The order of the low levels of LiH₂³⁺ (line, R = 0.8 bohr)

Two electrons move in the continuum around fixed nuclei: H(1), Li and H(2) lie on a line in that order, with spacing R, where R = 0.8. In atomic units Ĥ = h₁ + h₂ + 1/r₁₂, with h = −∇²/2 − 1/r_H(1) − 3/r_Li − 1/r_H(2). Energies omit the nuclear repulsion, 2·3/0.8 + 1/1.6 = 8.125. The point group is D∞h, of whose rotations about the z axis only multiples of 45° are used to sort the states. Levels are numbered 1¹Σg⁺, 2¹Σg⁺, … in each sector. How much of their order can be proved?

Bounds are rounded outwards (lower ones down, upper ones up). Gaps come from the printed numbers.

The states of h below −0.64 are counted by the eigenvalues above 1 of its Birman–Schwinger kernel. Expanding that in 1950 Sturmians, with a bound on the rest, shows that eigenvalue number 31 is at most 0.911, so there are only 30: 6×σg + 4×σu + 4×πu + 2×πg + 2×δg + δu + φu. Gaussian orbitals |i⟩ approximate those, and 3×σu + 3×σg + 2×πu + πg + δg more allow for correlation. Bounds on their residuals prove h ≥ Σ eᵢ|i⟩⟨i| − 0.64(1 − P), where P projects on all 44. These are the main ones used below, with their radius about the centre of charge, their mean inverse distance from each kind of centre (which shows where they sit) and their e:

orbital | √⟨r²⟩ | ⟨1/r_H(1)⟩ | ⟨1/r_Li⟩ | e
1σg | 0.554 | 1.26 | 3.05 | −6.972
1σu | 1.14 | 1.30 | 1.12 | −3.295
1πu | 1.33 | 0.80 | 1.00 | −2.589
2σg | 1.59 | 0.82 | 1.11 | −2.494
3σg | 2.1 | 0.70 | 0.62 | −1.537
1πg | 2.2 | 0.56 | 0.55 | −1.402
2σu | 2.7 | 0.53 | 0.51 | −1.388
1δg | 2.4 | 0.47 | 0.51 | −1.306
2πu | 3.0 | 0.42 | 0.48 | −1.233
4σg | 3.3 | 0.41 | 0.50 | −1.187

Without repulsion a configuration has its bare energy, the sum of its e. A state with an electron outside P is only known to lie above −6.972 − 0.64 = −7.612, a ceiling on every bound from these orbitals. Bazley's projection restores part of the repulsion: by Cauchy–Schwarz, 1/r₁₂ is at least the operator that is (Q r₁₂ Q)⁻¹ on a set Q of configurations and 0 elsewhere, so that replacement lowers every level. Here Q holds all 1936 products, and the true Ĥ in the same space gives upper bounds (35 s). Each gap is relative to the level's distance below the one-electron ion at −6.971.

level | leading configuration (uncertified) | its bare energy | lower | upper | gap
1¹Σg⁺ | (1σg)² 97% | −6.972 − 6.972 = −13.944 | −12.255 | −12.148 | 2.1%
1³Σu⁺ | 1σg 1σu 98% | −6.972 − 3.295 = −10.267 | −9.382 | −9.371 | 0.46%
1¹Σu⁺ | 1σg 1σu 95% | −6.972 − 3.295 = −10.267 | −9.199 | −9.157 | 1.9%
1³Σg⁺ | 1σg 2σg 97% | −6.972 − 2.494 = −9.466 | −8.770 | −8.762 | 0.45%
1³Πu | 1σg 1πu 97% | −6.972 − 2.589 = −9.561 | −8.759 | −8.747 | 0.68%
1¹Πu | 1σg 1πu 93% | −6.972 − 2.589 = −9.561 | −8.664 | −8.635 | 1.7%
2¹Σg⁺ | 1σg 2σg 89% | −6.972 − 2.494 = −9.466 | −8.625 | −8.586 | 2.4%
2³Σg⁺ | 1σg 3σg 91% | −6.972 − 1.537 = −8.509 | −7.964 | −7.951 | 1.3%
3¹Σg⁺ | 1σg 3σg 90% | −6.972 − 1.537 = −8.509 | −7.956 | −7.941 | 1.5%
2³Σu⁺ | 1σg 2σu 93% | −6.972 − 1.388 = −8.360 | −7.928 | −7.918 | 1.1%
2¹Σu⁺ | 1σg 2σu 86% | −6.972 − 1.388 = −8.360 | −7.898 | −7.877 | 2.3%
1³Πg | 1σg 1πg 92% | −6.972 − 1.402 = −8.374 | −7.885 | −7.872 | 1.4%
1¹Πg | 1σg 1πg 91% | −6.972 − 1.402 = −8.374 | −7.883 | −7.868 | 1.7%
1³Δg | 1σg 1δg 91% | −6.972 − 1.306 = −8.278 | −7.825 | −7.813 | 1.4%
1¹Δg | 1σg 1δg 91% | −6.972 − 1.306 = −8.278 | −7.824 | −7.811 | 1.5%
2³Πu | 1σg 2πu 88% | −6.972 − 1.233 = −8.205 | −7.800 | −7.790 | 1.2%
3³Σg⁺ | 1σg 4σg 90% | −6.972 − 1.187 = −8.159 | −7.790 | −7.782 | 0.99%
2¹Πu | 1σg 2πu 79% | −6.972 − 1.233 = −8.205 | −7.774 | −7.756 | 2.3%
4¹Σg⁺ | 1σg 4σg 78% | −6.972 − 1.187 = −8.159 | −7.755 | −7.734 | 2.8%

The same calculation puts every other level at −7.612 or above, so exactly 6·1 + 4·2 + 5·3 + 4·6 = 53 states lie lower, counting each level's spin and spatial degeneracy. The proved order is 1¹Σg⁺ < 1³Σu⁺ < 1¹Σu⁺ < 1³Σg⁺ < 1³Πu < 1¹Πu < 2¹Σg⁺ < {2³Σg⁺, 3¹Σg⁺} < 2³Σu⁺ < {2¹Σu⁺, 1³Πg, 1¹Πg} < {1³Δg, 1¹Δg} < {2³Πu, 3³Σg⁺} < 2¹Πu < 4¹Σg⁺, with overlapping enclosures in braces. Repulsion puts 1³Σg⁺ below 1¹Πu, although 1σg 2σg starts 0.095 above 1σg 1πu.

Separate Temple–Lehmann bounds with correlated Gaussians narrow 1¹Σg⁺ to [−12.1552055, −12.1551941], 1³Σu⁺ to [−9.3731929, −9.3731799] and 1¹Σu⁺ to [−9.1620625, −9.1620388].

Where one configuration makes up at least half of both a triplet and a singlet of the same symmetry, the best of these enclosures test Hund's rule. The means are those of the pure configuration in each spin:

configuration | levels | ⟨r₁₂⟩ | ⟨1/r₁₂⟩ | singlet − triplet | lower level
1σg 1σu | 1³Σu⁺, 1¹Σu⁺ | 1.26, 1.08 | 0.929, 1.21 | [0.2111174, 0.2111541] | triplet
1σg 2σg | 1³Σg⁺, 2¹Σg⁺ | 1.58, 1.53 | 0.740, 0.982 | [0.137, 0.184] | triplet
1σg 1πu | 1³Πu, 1¹Πu | 1.38, 1.26 | 0.860, 1.04 | [0.083, 0.124] | triplet
1σg 3σg | 2³Σg⁺, 3¹Σg⁺ | 1.98, 1.97 | 0.604, 0.626 | [−0.005, 0.023] | undecided
1σg 2σu | 2³Σu⁺, 2¹Σu⁺ | 2.63, 2.61 | 0.468, 0.520 | [0.020, 0.051] | triplet
1σg 1πg | 1³Πg, 1¹Πg | 2.16, 2.16 | 0.545, 0.555 | [−0.011, 0.017] | undecided
1σg 1δg | 1³Δg, 1¹Δg | 2.32, 2.31 | 0.505, 0.511 | [−0.011, 0.014] | undecided
1σg 2πu | 2³Πu, 2¹Πu | 2.88, 2.86 | 0.443, 0.492 | [0.016, 0.044] | triplet
1σg 4σg | 3³Σg⁺, 4¹Σg⁺ | 3.16, 3.15 | 0.399, 0.460 | [0.027, 0.056] | triplet